Local energies of the spin-(1, ½) XXZ two-leg ladder with rhombic anisotropy

Each cell n ∈ ℤ has spins aₙ and bₙ of lengths 1 and ½ (ħ = 1), and

H = Σₙ [aˣₙaˣₙ₊₁ + aʸₙaʸₙ₊₁ + bˣₙbˣₙ₊₁ + bʸₙbʸₙ₊₁ + 1.5 (aᶻₙaᶻₙ₊₁ + bᶻₙbᶻₙ₊₁) + 0.75 (aˣₙbˣₙ + aʸₙbʸₙ) + 1.125 aᶻₙbᶻₙ − 0.5 [(aˣₙ)² − (aʸₙ)²]].

Bound the ground-state energy per cell, e, by Barta's inequality with Jastrow functions.

Bounds are rounded outwards (lower ones down, upper ones and ⟨H⟩ up). Gaps come from the printed bounds.

Turning a₁, b₂, a₃, b₄, … by π about z leaves no positive off-diagonal element. The ground state is then nonnegative, so for any ψ > 0, e is an average of the local energy Hψ/ψ per cell over configurations, and at least its minimum. For spins of length s and z component m, put ψ = φ Π √binomial(2s, s + m). A step from m to m ± 1 then contributes s ∓ m in place of a square root. A pattern lists the sites in the order a₁, b₁, a₂, … and repeats. In patterns, +, 0 and − are m = 1, 0 and −1.

For φ = 1 the local energy is 1.9375 on +↑, 0.0625 on +↓, −1 on 0↑, −0.25 on +↑+↓, −4 on +↑−↑, −4.3125 on +↑−↓ and −6.1875 on +↓−↑, and a search of all patterns finds nothing lower than −6.1875.

For φ = Πₙ u^((aᶻₙ)²), lowering aᶻₙ and raising aᶻₙ₊₁ multiplies φ by u^(−2aᶻₙ + 2aᶻₙ₊₁ + 2); lowering bᶻₙ and raising bᶻₙ₊₁, by 1; lowering aᶻₙ and raising bᶻₙ, by u^(−2aᶻₙ + 1); lowering aᶻₙ twice, by 1 (with the values before the move).

pattern | local energy | at u = 5/3
+↑ | 1.9375 | 1.9375
+↓ | 0.8125 − 0.75u⁻¹ | 0.3625
0↑ | 0.375 − 0.375u − u² | −3.0278
+↑+↓ | 0.125 − 0.375u⁻¹ | −0.1000
+↑−↓ | −2.3125 − 2u⁻² | −3.0325
+↓−↑ | −3.4375 − 2u⁻² − 0.75u⁻¹ | −4.6075
0↑0↓ | −0.875 − 0.375u − u² | −4.2778

Each piece of the local energy depends on at most three consecutive spins, so a configuration is a path through overlapping words, and the lowest is a cycle. The table shows a few, including the lowest from a search of them all, the pattern +↓−↑, so e ≥ −4.6075.

For φ = Πₙ u^((aᶻₙ)²) v^(2 aᶻₙbᶻₙ) w^(2 bᶻₙaᶻₙ₊₁), lowering aᶻₙ and raising aᶻₙ₊₁ multiplies φ by u^(−2aᶻₙ + 2aᶻₙ₊₁ + 2) v^(−2bᶻₙ + 2bᶻₙ₊₁) w^(−2bᶻₙ₋₁ + 2bᶻₙ); lowering bᶻₙ and raising bᶻₙ₊₁, by v^(−2aᶻₙ + 2aᶻₙ₊₁) w^(−2aᶻₙ₊₁ + 2aᶻₙ₊₂); lowering aᶻₙ and raising bᶻₙ, by u^(−2aᶻₙ + 1) v^(2aᶻₙ − 1) w^(−2bᶻₙ₋₁ + 2aᶻₙ₊₁); lowering aᶻₙ twice, by v^(−4bᶻₙ) w^(−4bᶻₙ₋₁).

pattern | local energy | at u = 8/5, v = 7/6, w = 4/3
+↑ | 2.4375 − 0.5v⁻²w⁻² | 2.2309
+↓ | 1.3125 − 0.75u⁻¹vw³ − 0.5v²w² | −1.1937
0↑ | 0.375 − 0.375uv⁻¹w − u² | −2.8707
+↑+↓ | 0.625 − 0.375u⁻¹vw − 0.25(v⁻²w² + v²w⁻²) | −0.2575
+↑−↓ | −1.3125 − 2u⁻²v⁻²w² − 0.5(v⁻⁴w⁴ + v⁻²w²) | −3.8389
+↓−↑ | −2.4375 − 2u⁻²v²w⁻² − 0.75u⁻¹vw⁻³ − 0.5(v²w⁻² + v⁴w⁻⁴) | −3.9423
0↑0↓ | −0.875 − 0.375uv⁻¹w⁻¹ − 0.5(u²v⁻²w² + u²v²w⁻²) | −3.9126
+↑−↑0↓ | −0.625 − (2/3)u⁻²w² − 0.25u⁻¹vw − 0.5v⁻²w² − (1/6)v⁻²w⁴ − (1/3)(v² + v²w²) − 0.125uv⁻¹w | −3.8599

With words of five spins, the search finds no cycle below the pattern +↓−↑, so e ≥ −3.9423.

For φ = Πₙ u^((aᶻₙ)²) v^(2 aᶻₙbᶻₙ) w^(aᶻₙaᶻₙ₊₁) t^(2 bᶻₙbᶻₙ₊₁), lowering aᶻₙ and raising aᶻₙ₊₁ multiplies φ by u^(−2aᶻₙ + 2aᶻₙ₊₁ + 2) v^(−2bᶻₙ + 2bᶻₙ₊₁) w^(−aᶻₙ₋₁ + aᶻₙ − aᶻₙ₊₁ + aᶻₙ₊₂ − 1); lowering bᶻₙ and raising bᶻₙ₊₁, by v^(−2aᶻₙ + 2aᶻₙ₊₁) t^(−2bᶻₙ₋₁ + 2bᶻₙ₊₂); lowering aᶻₙ and raising bᶻₙ, by u^(−2aᶻₙ + 1) v^(2aᶻₙ − 1) w^(−aᶻₙ₋₁ − aᶻₙ₊₁) t^(2bᶻₙ₋₁ + 2bᶻₙ₊₁); lowering aᶻₙ twice, by v^(−4bᶻₙ) w^(−2aᶻₙ₋₁ − 2aᶻₙ₊₁).

pattern | local energy | at u = 7/6, v = 4/5, w = 5/7, t = 5/7
+↑ | 2.4375 − 0.5v⁻²w⁻⁴ | −0.5638
+↓ | 1.3125 − 0.75u⁻¹vw⁻²t⁻² − 0.5v²w⁻⁴ | −1.8925
0↑ | 0.375 − 0.375uv⁻¹t⁻² − u²w⁻¹ | −2.6024
+↑+↓ | 1.125 − 0.375u⁻¹vw⁻²t² − 0.25(v⁻²w⁻⁴ + v²w⁻⁴) − 0.5t² | −1.5025
+↑−↓ | −1.3125 − 2u⁻²v⁻²w³ − 0.5(v⁻⁴t² + v⁻²w⁴) | −2.9754
+↓−↑ | −2.4375 − 2u⁻²v²w³ − 0.75u⁻¹vw²t² − 0.5(v²w⁴ + v⁴t²) | −3.1019
0↑0↓ | −0.375 − 0.5(t² + u²v⁻²w⁻¹ + u²v²w⁻¹) − 0.375uv⁻¹t² | −3.0076
+↑0↑−↓0↓ | 0.28125 − 0.5(v⁻²w⁻¹ + w⁻¹) − 0.25(v⁻²t⁻² + v⁻²) − 0.1875uv⁻¹ | −2.9422

With words of seven spins, the search finds no cycle below the pattern +↓−↑, so e ≥ −3.1019.

A matrix-product state of bond dimension 32 gives e ≤ −2.788. Each row below optimizes one factor for every product of z components of its type and of even degree. Distances count places in the order above. The factors printed above were simplified, so a row of the same type can do better. A gap is the distance to −2.788 as a fraction of |e| ≈ 2.788.

products | factors | e ≥ | gap | some lowest patterns | ⟨H⟩ in ψ | time
one site | 1 | −4.535 | 63% | +↓−↑, 0↑0↓ | −1.698 | 0.01 s
pairs, distance ≤ 1 | 3 | −3.910 | 40% | +↑−↓, +↓−↑, 0↑0↓ | −1.071 | 0.01 s
pairs, distance ≤ 2 | 5 | −3.024 | 8.5% | +↓, +↓−↑, 0↑0↓ | −2.484 | 0.03 s
pairs, distance ≤ 3 | 7 | −2.968 | 6.5% | +↓−↑, 0↑0↓, +↑0↑−↓0↓ | −2.497 | 0.06 s
pairs, distance ≤ 4 | 9 | −2.957 | 6.1% | +↓−↑, 0↑0↓, +↑+↑−↓−↓ | −2.487 | 0.3 s
degree ≤ 4, distance ≤ 2 | 9 | −2.955 | 6.0% | −↑, +↓−↑, +↑0↑−↓0↓ | −2.495 | 0.05 s
degree ≤ 4, distance ≤ 3 | 19 | −2.921 | 4.8% | +↑−↓, +↓−↑, 0↑0↓ | −2.499 | 0.4 s

So local energies and that state give −2.921 ≤ e ≤ −2.788. The lower bound comes from the optimized factors of the row “degree ≤ 4, distance ≤ 3”, by a separate certificate that is not printed. For comparison, locally translation-invariant density matrices on six spins give e ≥ −2.855 (0.3 s), a gap of 0.067, which is 2.0 times narrower than the 0.133 of local energies. Altogether, with those density matrices, −2.855 ≤ e ≤ −2.788.